Weighted cluster bounds for the infinite-U Hubbard model on the triangular lattice at n = 4/5

Spin-½ electrons move on an infinite two-dimensional lattice, and the operators c are projected so that no site is doubly occupied. The bond vectors, in the lattice basis, are (1,0), (0,1), (1,1). Each site has six bonds.

  H = −Σ_bonds t T_ij,

with T_ij = Σ_σ (c†_iσ c_jσ + h.c.) and n_i = n_i↑ + n_i↓. Here t = 1. There are n = 4/5 electrons per site, and e is the ground-state energy per site. How well do clusters of 2 to 10 sites bound e from below?

Bounds are rounded outwards (lower ones down, upper ones up), and a tiny safety margin can shift even round values. Unless stated otherwise, gaps and percentages come from the printed numbers.

Single bonds. First write H as a sum of two-site operators h.
  3 per cell: h = −T_12. With N = 0 to 2 electrons the lowest levels are 0, −1 and 0.
A bond holds N = 8/5 on average, and the cheapest mixture has N = 1 and 2, with weights 2/5 and 3/5, so e ≥ 3 × [2/5 × (−1) + 3/5 × (0)] = −1.2000.

Upper bounds come from trial states. Uncorrelated sites, filled at random, have energy 0. A Fermi sea with one fixed spin direction on each site (a net spin of 0.40 per site) gives e ≤ −0.5049. Separate strips holding 5/6 of the bonds, in matrix-product states of bond dimension 120, give e ≤ −0.6361. A gap is the distance from a lower bound to −0.6361, relative to the energy 0.6361 gained over the uncorrelated sites.

Anderson's clusters. Averaging a ground state over the lattice's symmetries keeps its energy and gives equivalent terms equal means. So if a cluster operator h has the same total coefficient, for each type of term, as one cell of H − μ Σ n_i, then e − 0.8μ = ⟨h⟩, which is at least the lowest level λ of h over all sectors of particle number and Sᶻ. Each bound has its own best μ, and a cluster's means refer to a mixture of the lowest states of h with the right density. The table gives the lower bound on e when each total is shared equally, and when the shares are optimized. Sites are named by position, so 10 is the site at (1,0).
row | sites | shape | bonds | largest sector | equal weights | optimized | gap | seconds
(a) | 00 01 11 | triangle | 3 | 6 | −1.2001 | −1.2001 | 89% | <0.1
(b) | 00 01 10 11 | two triangles | 5 | 12 | −1.1054 | −1.0501 | 65% | <0.1
(c) | 00 01 02 11 12 | three triangles | 7 | 30 | −1.1091 | −1.0393 | 63% | <0.1
(d) | 00 01 02 11 12 22 | four triangles | 9 | 90 | −1.0244 | −0.9608 | 51% | 0.1
(e) | 00 01 10 11 12 21 | four triangles | 9 | 90 | −1.0344 | −0.9666 | 52% | 0.1
(f) | 00 01 10 11 12 21 22 | six triangles | 12 | 210 | −0.9405 | −0.9001 | 42% | 0.2
(g) | 00 01 02 10 11 12 21 22 | seven triangles | 14 | 560 | −0.9459 | −0.8917 | 40% | 0.8
(h) | 00 01 02 10 11 12 21 22 23 | eight triangles | 16 | 1680 | −0.9488 | −0.8752 | 38% | 2
(i) | 00 01 02 10 11 12 13 21 22 23 | ten triangles | 19 | 4200 | −0.9173 | −0.8536 | 34% | 3
With equal weights (c), (g) and (h) each lose to some smaller cluster. Optimized, (f) with 7 sites beats every equal-weight row.

Number the sites as listed, from 1. Row (b) has bonds 12 13 14 24 34. Its optimized weights, at μ = 5.25, round to
  h = −2.8(T_12 + T_13 + T_24 + T_34)/4 − 0.2 T_14 − 2.8(n_1 + n_4)/2 − 2.45(n_2 + n_3)/2.
With 0, 1, 2, … electrons the lowest levels are about 0.00, −2.83, −4.71, −5.250, −5.250. The proved minimum gives e ≥ −5.2501 + 5.25 × 0.8 = −1.0501.

Row (c) has bonds 12 14 23 24 25 35 45. Its optimized weights, at μ = 4, round to
  h = −0.75(T_12 + T_23)/2 − 0.75(T_14 + T_35)/2 − 0.75(T_24 + T_25)/2 − 0.75 T_45 − 0.82(n_1 + n_3)/2 − 1.06 n_2 − 2.12(n_4 + n_5)/2.
The levels are about 0.00, −2.27, −3.66, −4.10, −4.239, −4.00. The proved minimum gives e ≥ −4.2393 + 4 × 0.8 = −1.0393.

Row (d) has bonds 12 14 23 24 25 35 45 46 56. Its optimized weights, at μ = 3.38, round to
  h = −1.67(T_12 + T_14 + T_23 + T_35 + T_46 + T_56)/6 − 1.33(T_24 + T_25 + T_45)/3 − 0.69(n_1 + n_3 + n_6)/3 − 2.69(n_2 + n_4 + n_5)/3.
The levels are about 0.00, −1.96, −3.14, −3.43, −3.665, −3.665, −3.38. The proved minimum gives e ≥ −3.6649 + 3.38 × 0.8 = −0.9609. A separate certificate, not shown, has less rounded coefficients, and its own minimum over all particle numbers gives −0.9608.

Row (h) has bonds 12 14 15 23 25 26 36 45 47 56 57 58 68 69 78 89. In its certificate, at μ = 3.61, h is the sum over rows of the coefficient times the average of the operators.
operators | equal share | mean at equal shares (uncertified) | optimized coefficient, rounded
T_ij, total −3:
  T_12, T_78 | 1/8 | 0.24 | −0.36
  T_14, T_47 | 1/8 | 0.24 | −0.26
  T_15, T_57 | 1/8 | 0.37 | −0.38
  T_23, T_89 | 1/8 | 0.26 | −0.23
  T_25, T_58 | 1/8 | 0.33 | −0.56
  T_26, T_68 | 1/8 | 0.39 | −0.47
  T_36, T_69 | 1/8 | 0.33 | −0.23
  T_45 | 1/16 | 0.42 | −0.17
  T_56 | 1/16 | 0.33 | −0.34
n_i, total −3.61:
  n_1, n_7 | 2/9 | 0.85 | −0.56
  n_2, n_8 | 2/9 | 0.79 | −0.96
  n_3, n_9 | 2/9 | 0.89 | −0.26
  n_4 | 1/9 | 0.83 | −0.25
  n_5 | 1/9 | 0.64 | −0.93
  n_6 | 1/9 | 0.69 | −0.65
The levels are about 0.00, −1.53, −2.49, −2.94, −3.34, −3.56, −3.71, −3.763, −3.763, −3.61. The proved minimum gives e ≥ −3.7634 + 3.61 × 0.8 = −0.8754. A separate certificate with less rounded coefficients gives −0.8752. Equal weights let ⟨n_3⟩ exceed ⟨n_5⟩ by 0.25, and the optimum brings both to about 0.80.

Reweighting (h) gains 0.0736, or 24% of its gap at equal weights. By the unrounded bounds of separate runs, reweighting only n_i gives 64% of that gain and only T_ij gives 28%.

Result: −0.8536 ≤ e ≤ −0.6361, a gap of 34%. The lower bound comes from row (i), by a separate certificate that is not shown. The best mean-field energy found, −0.5049, is too high by 0.1312 to 0.3487.